Two-mode Rabi model with a Kerr term and a cross-Kerr term: which of two sectors lies lower

A doublet (σz = ±1, σ₊ = σ₋† = |↑⟩⟨↓|) couples to untruncated oscillators a and b. In units of a's quantum,
H = a†a + 0.75b†b + 0.5σz + 0.05a†²a² + 0.25a†a b†b + 0.6(ab + a†b†)(σ₊ + σ₋).
E₁ is the lowest energy among the states that H connects to |0,0,↓⟩ (no quanta in a, none in b), and E₂ the same for |1,0,↓⟩. Enclose E₂ − E₁.

Bounds are rounded outwards (lower ones down, upper ones up), and pivots are rounded down. Gaps come from the printed numbers.

First sector. abσ₊ annihilates |0,0,↓⟩, and a†b†σ₊ and a†b†σ₋ alternately generate |0,0,↓⟩, |1,1,↑⟩, |2,2,↓⟩, |3,3,↑⟩, |4,4,↓⟩, …. In this chain d(n) = ⟨n|H|n⟩ and β(n) = ⟨n−1|H|n⟩², counting sites from 0.
|2j,2j,↓⟩: d(2j) = 2j + 0.75(2j) − 0.5 + 0.05(2j)(2j−1) + 0.25(2j)² = 1.2j² + 3.4j − 0.5, β(2j) = 0.36(2j)².
|2j+1,2j+1,↑⟩: d(2j+1) = (2j+1) + 0.75(2j+1) + 0.5 + 0.05(2j+1)(2j) + 0.25(2j+1)² = 1.2j² + 4.6j + 2.5, β(2j+1) = 0.36(2j+1)².
Thus d = −0.5, 2.5, 4.1, 8.3, 11.1, 16.5, 20.5, 27.1, … and β = 0, 0.36, 1.44, 3.24, 5.76, 9, 12.96, 17.64, ….

Second sector. abσ₊ annihilates |1,0,↓⟩, and a†b†σ₊ and a†b†σ₋ alternately generate |1,0,↓⟩, |2,1,↑⟩, |3,2,↓⟩, |4,3,↑⟩, |5,4,↓⟩, ….
|2j+1,2j,↓⟩: d(2j) = (2j+1) + 0.75(2j) − 0.5 + 0.05(2j+1)(2j) + 0.25(2j+1)(2j) = 1.2j² + 4.1j + 0.5, β(2j) = 0.36(2j+1)(2j).
|2j+2,2j+1,↑⟩: d(2j+1) = (2j+2) + 0.75(2j+1) + 0.5 + 0.05(2j+2)(2j+1) + 0.25(2j+2)(2j+1) = 1.2j² + 5.3j + 3.85, β(2j+1) = 0.36(2j+2)(2j+1).
Thus d = 0.5, 3.85, 5.8, 10.35, 13.5, 19.25, 23.6, 30.55, … and β = 0, 0.72, 2.16, 4.32, 7.2, 10.8, 15.12, 20.16, ….

In the first sector, ψ = (20, −4, 1) has Σψ² = 417 and Σdψ² = −200 + 40 + 4.1 = −155.9, and the links subtract 2(80√0.36 + 4√1.44) ≥ 105.6, so ⟨H⟩ ≤ (−155.9 − 105.6)/417 ≤ −0.627. For any weight q > 0, a link can lower the energy by at most qψ(n)² + (β/q)ψ(n−1)², by a completed square. So H ≥ diag R, with R(n) = d(n) − q(n) − β(n+1)/q(n+1) and q(0) = 0. In the second sector, q(2j) = 1.6(2j+1) and q(2j+1) = 1.6(2j+2) give, for n ≥ 1,
R(2j) = 1.2j² + 4.1j + 0.5 − 1.6(2j+1) − 0.225(2j+1) = 1.2j² + 0.45j − 1.325,
R(2j+1) = 1.2j² + 5.3j + 3.85 − 1.6(2j+2) − 0.225(2j+2) = 1.2j² + 1.65j + 0.2.
Beyond site 3, R(n) ≥ R(4) = 4.375 ≥ x = 0.27, so there the pivots of H − x, eliminated inwards by p(n) = d(n) − x − β(n+1)/p(n+1), are at least q(n). From q(4) = 8, rounding down:
p(3): 10.08 − 7.2/8 → 9.18
p(2): 5.53 − 4.32/9.18 → 5.059
p(1): 3.58 − 2.16/5.059 → 3.153
p(0): 0.23 − 0.72/3.153 → 0.001
All are positive, so E₂ ≥ 0.27 > −0.627 ≥ E₁.

Conversely, for E₂, ψ = (50, −13, 4, −1) has Σψ² = 2686 and Σdψ² = 1250 + 650.65 + 92.8 + 10.35 = 2003.8, and the links subtract 2(650√0.72 + 52√2.16 + 4√4.32) ≥ 1272.5, so ⟨H⟩ ≤ (2003.8 − 1272.5)/2686 ≤ 0.273. For E₁, q(2j) = 2(2j) and q(2j+1) = 2(2j+1) give
R(2j) = 1.2j² + 3.4j − 0.5 − 2(2j) − 0.18(2j+1) = 1.2j² − 0.96j − 0.68,
R(2j+1) = 1.2j² + 4.6j + 2.5 − 2(2j+1) − 0.18(2j+2) = 1.2j² + 0.24j + 0.14.
Beyond site 3, R(n) ≥ R(4) = 2.2 ≥ x = −0.63, and from q(4) = 8:
p(3): 8.93 − 5.76/8 → 8.21
p(2): 4.73 − 3.24/8.21 → 4.335
p(1): 3.13 − 1.44/4.335 → 2.797
p(0): 0.13 − 0.36/2.797 → 0.001
Hence 0.897 ≤ E₂ − E₁ ≤ 0.273 + 0.63 = 0.903.

With more digits, and the two gaps' sum relative to the splitting of about 0.900:
last site kept | E₁ | E₂ | both gaps/splitting | decided | time
1 | [−0.630, −0.615] | [0.269, 0.298] | 0.049 | yes | 7 ms
2 | [−0.6293, −0.6275] | [0.2703, 0.2740] | 0.0061 | yes | 7 ms
3 | [−0.62874, −0.62862] | [0.27153, 0.27177] | 4.0e-4 | yes | 7 ms
4 | [−0.6287037, −0.6286974] | [0.271616, 0.271630] | 2.3e-5 | yes | 7 ms
So 0.900313 ≤ E₂ − E₁ ≤ 0.900334 from the last row, against 1 without the coupling. The last row's upper states have ⟨a†a⟩ ≈ 0.0510, ⟨b†b⟩ ≈ 0.0510 and ⟨σz⟩ ≈ −0.912, against ⟨a†a⟩ ≈ 1.08, ⟨b†b⟩ ≈ 0.0793 and ⟨σz⟩ ≈ −0.865 (uncertified).

With the couplings scaled by λ:
λ | E₂ − E₁
0.25 | [0.994, 0.995]
0.5 | [0.975, 0.976]
0.75 | [0.945, 0.946]
1 | [0.900, 0.901]
1.25 | [0.840, 0.841]
1.5 | [0.762, 0.763]
2 | [0.562, 0.563]